16 s and d bosons between the U(5), O(6) and SU(3) limits: the lowest L = 8 level

In the interacting boson model of a nucleus, 16 bosons occupy one s and five d states. With n_d the number of d bosons, d̃_m = (−1)^m d_(−m) and T_k = [d† × d̃] coupled to rank k,
H = 30 n_d − Q·Q + n_d², Q = d†s + s†d̃ − 0.8 (√7/2) T₂,
in units of the quadrupole strength. Bound E, the lowest energy with angular momentum L = 8.

After allowing for any numerical error, bounds are rounded outwards (lower ones down, upper ones up), and gaps come from the printed numbers. In the pair matrices, diagonal elements are rounded down, and the others away from zero.

Q = 0.2 Q′ + 0.8 Q″ mixes generators of O(6) and SU(3), so Q·Q = 0.2 Q′·Q′ + 0.8 Q″·Q″ − 0.28 T₂·T₂. In the labels σ of O(6) and τ of O(5), Q′·Q′ = σ(σ + 4) − τ(τ + 3), while Q″·Q″ = C/2 − 3L(L + 1)/8 with the SU(3) Casimir C = λ² + μ² + λμ + 3λ + 3μ, and T₂·T₂ = [4n_d(n_d + 5) − 4τ(τ + 3) + L(L + 1)]/14. So at L = 8, H = f − 0.2 σ(σ + 4) − 0.4 C, with f = 30.4 n_d + 1.08 n_d² + 0.12 τ(τ + 3) + 23.04, and E is at least the sum of the parts' minima. This L allows τ = 4, 5, 6, 7, 8, … with n_d = τ, τ + 2, …, and f is least at n_d = 4, τ = 4. With σ ≤ 16 and C ≤ 32·35 (at λ = 32, μ = 0), E ≥ 165.28 − 64 − 448 ≥ −346.72. The first two parts both conserve τ, and together are tridiagonal in n_d, since σ(σ + 4) = 16·20 − P†P with P = d̃·d̃ − s². At τ = 4 the diagonal is (127.68, 206.88, 297.92, 400.8, 515.52, 642.08, 780.48) and the off-diagonal −0.2·(√3432, √5400, √5712, √4560, √2520, √552), with no eigenvalue below 125.95. Next, τ = 5 has none below 163.29, τ = 6 none below 203.46 and τ = 7 none below 246.43, nor do the remaining τ. So E ≥ 125.95 − 448 ≥ −322.05.

H is also a sum over 120 pairs, once one-body terms are shared among 15 partners. On the pair states (s², d²) of spin 0, (sd, d²) of spin 2 and d² of spin 4, the pair Hamiltonian, rounded so that its lowest eigenvalues can only fall, is [−0.6667, −4.4722; −4.4722, 3.6106], [−0.408, 2.9934; 2.9934, 6.3306] and 5.2106, with lowest eigenvalues ≥ −3.4854, −1.5457 and 5.2106. So E ≥ 120·(−3.4854) ≥ −418.25. Fixing ⟨L·L⟩ = 72 gives −182.78. That optimum is no state, since its unrounded moments give ⟨|d†s − s†d̃|²⟩ ≈ −185 and ⟨T₃·T₃⟩ ≈ −15.

Squares of one-body operators can't be negative, so they can be subtracted from H first, as can any multiple of L·L − 72, which vanishes in this sector. The best choice, rounded, is O₁†·O₁ + 0.791 (L·L − 72), with O₁ = −0.3 d†s + 0.45 s†d̃ + 0.08 (√7/2) T₂. The pair matrices become [−0.2521, −3.8684; −3.8684, 12.8935], [−0.5866, 2.9709; 2.9709, 10.8947] and −1.3105, with lowest eigenvalues ≥ −1.306, −1.3098 and −1.3105. So E ≥ 120·(−1.3105) ≥ −157.26. Unrounded, the bound is −156.95. Reoptimized, it falls to −164.24 without the squares of rank 2, while any other one kind can be left out to these digits.

The lowest L = 8 states of the three symmetry limits, and diagonalization (602 states), give upper bounds. The relaxations' moments are uncertified.
source | bound on E | ⟨n_d⟩ | ⟨n_d²⟩ | ⟨Q·Q⟩
U(5) vibrator | ≤ −32.31 | 4.00 | 16.00 | 168.32
O(6) γ-soft rotor | ≤ −20.23 | 7.88 | 65.74 | 322.45
SU(3) rotor | ≤ −25.13 | 10.71 | 118.09 | 464.51
diagonalization | ≤ −146.35 | 6.53 | 45.40 | 387.63
with squares (30 ms) | ≥ −156.95 | 5.58 | 45.21 | 369.61
pairs and L·L (20 ms) | ≥ −182.78 | 3.65 | 58.34 | 350.50
So −156.95 ≤ E ≤ −146.35, with the lower bound from the unrounded squares, which aren't printed. Relative to the quadrupole energy 387.63, the gaps are 52% for the separate Casimirs, 45% for the tridiagonal bound, 9.4% for pairs with ⟨L·L⟩ fixed and 2.7% with squares. Those last two fix only the mean of L·L, and mixing 3/44 of the true L = 32 level into the L = 0 one meets that at the energy (3/44)·625.28 + (41/44)·(−209.48) ≈ −152.56, which no positivity condition could exclude.

Two lower bounds and the upper bound, for even L up to 8:
L | tridiagonal | with squares | E ≤
0 | −465.73 | −213.82 | −209.48
2 | −438.03 | −209.09 | −204.00
4 | −404.82 | −198.04 | −191.45
6 | −366.15 | −180.66 | −172.14
8 | −322.05 | −156.95 | −146.35
E(2) − E(0) lies between 0.39 and 9.82, and the ratio [E(4) − E(0)]/[E(2) − E(0)] between 1.60 and 46.24.